Casimir bounds for a Heisenberg magnet on an infinite decorated chain of three sites per cell

Site i has spin sᵢ and spin vector Sᵢ (ħ = 1). H is the sum of h over all shifts of the site numbers by multiples of 3. Enclose the ground-state energy per cell, e₀, for
  (a) h = S₁·S₂ + S₁·S₄ + S₁·S₅ + S₂·S₃ + S₂·S₄ + S₃·S₄, with all spins 1/2
  (b) h = 2S₁·S₂ + 3S₁·S₄ + S₁·S₅ + 3S₂·S₃ + 3S₂·S₄ + 3S₃·S₄, with spin 1/2 on site 1; 3/2 on sites 2 and 3
  (c) h = S₁·S₂ + 2S₁·S₄ + S₁·S₅ + 2S₂·S₃ + S₂·S₄ + S₃·S₄, with all spins 1/2

(a) Giving each term its own lowest eigenvalue, e₀ ≥ −9/2. Larger blocks can do better, and the addition of angular momenta solves some of them. Translates of a term count as the same term.

If the spins of two groups of sites add up to p ≥ q, the scalar product of their spin vectors is at least −q(p + 1). Allowing stars (a site with some of its neighbours), write h as the sum of the left sides in
  (1/2)S₄·(S₁ + S₂ + S₃ + S₅ + S₇ + S₈) ≥ −(1/2)·(1/2)·4 = −1
  (1/2)S₅·(S₁ + S₄ + S₆ + S₇) ≥ −(1/2)·(1/2)·3 = −3/4
  (1/2)S₃·(S₂ + S₄) ≥ −(1/2)·(1/2)·2 = −1/2
The shared terms add up: (1/2)·2 = 1 for S₁·S₄; 1/2 + 1/2 = 1 for S₂·S₄, S₃·S₄, S₁·S₂, S₁·S₅, S₂·S₃. So e₀ ≥ −9/4 = −2.25.

Over all pairs of a group with total spin S, Σ Sᵢ·Sⱼ = [S(S+1) − Σ sᵢ(sᵢ+1)]/2. Allowing fully connected groups, write h as the sum of the left sides in
  S₁·S₄ + S₁·S₅ + S₄·S₅ ≥ (3/4 − 3·(3/4))/2 = −3/4
  S₂·S₃ + S₂·S₄ + S₃·S₄ ≥ −3/4
So e₀ ≥ −3/2 = −1.5. Allowing bipartite blocks (two groups with every bond between them) gains nothing.

For an upper bound, take the state, repeated every six sites, with
  S₄ + S₆ (spin 1) and S₅ + S₇ (spin 1) coupled to spin 0, with scalar product −2
  the singlet S₂·S₃ = −3/4
In a group of sites at its largest spin p, Sᵢ acts as sᵢ/p times the group's spin, and an inner bond gives sᵢsⱼ. A bond between separate factors of the state gives ⟨Sᵢᶻ⟩⟨Sⱼᶻ⟩. Two cells give e₀ ≤ [−3/4 − 1/2 − 1/2 − 1/2 + 1/4 − 1/2]/2 = −5/4 = −1.25.

Hence −1.5 ≤ e₀ ≤ −1.25, a gap of 20% of the trial energy's depth below the spectrum's mean (at 0). A ring of 12 sites gives −1.346 (uncertified).

(b) Term by term, e₀ ≥ −99/4.

Allowing stars, write h as the sum of the left sides in
  (1/2)S₄·(S₁ + S₂ + S₃ + S₅ + S₇) ≥ −(1/2)·(1/2)·(13/2) = −13/8
  S₄·(S₁ + S₂ + S₃ + S₅ + S₇ + S₈) ≥ −(1/2)·8 = −4
  S₂·(S₃ + S₄) ≥ −(3/2)·3 = −9/2
  (1/2)S₂·(S₁ + S₃ + S₄) ≥ −(1/2)·(3/2)·(7/2) = −21/8
  (3/2)S₃·(S₂ + S₄) ≥ −(3/2)·(3/2)·3 = −27/4
Here (1/2)·2 + 1·2 = 3 for S₁·S₄; 1/2 + 1 + 1 + 1/2 = 3 for S₂·S₄; 1/2 + 1 + 3/2 = 3 for S₃·S₄; 1/2 + 1 + 1/2 = 2 for S₁·S₂; 1 + 1/2 + 3/2 = 3 for S₂·S₃. So e₀ ≥ −39/2 = −19.5.

Allowing fully connected groups, write h as the sum of the left sides in
  (1/2)S₁·S₂ ≥ −(1/2)·(1/2)·(5/2) = −5/8
  (1/2)S₄·(S₁ + S₅ + S₇) ≥ −(1/2)·(1/2)·(7/2) = −7/8
  S₄·(S₁ + S₅ + S₇ + S₈) ≥ −(1/2)·5 = −5/2
  3[S₂·S₃ + S₂·S₄ + S₃·S₄] ≥ 3(3/4 − 2·(15/4) − 3/4)/2 = −45/4
Here 1/2 + 1/2 + 1 = 2 for S₁·S₂; (1/2)·2 + 1·2 = 3 for S₁·S₄. So e₀ ≥ −61/4 = −15.25. Allowing bipartite blocks gains nothing.

For an upper bound, take the state, repeated every six sites, with
  S₁ + S₃ (spin 2) and S₂ + S₄ (spin 2) coupled to spin 0, with scalar product −6
  the singlet S₅·S₆ = −15/4
Two cells give e₀ ≤ [2·(−9/8) + 3·(−3/8) + 3·(−27/8) + 3·(3/4) + 3·(−9/8) + 3·(−15/4)]/2 = −207/16 = −12.9375.

Hence −15.25 ≤ e₀ ≤ −12.9375, a gap of 18% of the trial energy's depth below the spectrum's mean (at 0).

(c) Term by term, e₀ ≥ −6.

Allowing stars, write h as the sum of the left sides in
  2S₂·S₃ ≥ −2·(1/2)·(3/2) = −3/2
  S₄·(S₁ + S₂ + S₃ + S₅ + S₇ + S₈) ≥ −(1/2)·4 = −2
Here 1·2 = 2 for S₁·S₄. So e₀ ≥ −7/2 = −3.5.

Allowing fully connected groups, write h as the sum of the left sides in
  S₂·S₃ ≥ −(1/2)·(3/2) = −3/4
  (1/2)S₄·(S₁ + S₇) ≥ −1/2
  S₁·S₄ + S₁·S₅ + S₄·S₅ ≥ (3/4 − 3·(3/4))/2 = −3/4
  S₂·S₃ + S₂·S₄ + S₃·S₄ ≥ −3/4
Here 1 + 1 = 2 for S₂·S₃; (1/2)·2 + 1 = 2 for S₁·S₄. So e₀ ≥ −11/4 = −2.75. Allowing bipartite blocks gains nothing.

For an upper bound, take the state, repeated every six sites, with
  the singlets S₁·S₄ = S₂·S₃ = S₅·S₆ = −3/4
Two cells give e₀ ≤ [2·(−3/4) + 2·(−3/4) + 2·(−3/4)]/2 = −9/4 = −2.25.

Hence −2.75 ≤ e₀ ≤ −2.25, a gap of 22% of the trial energy's depth below the spectrum's mean (at 0). A ring of 12 sites gives −2.526.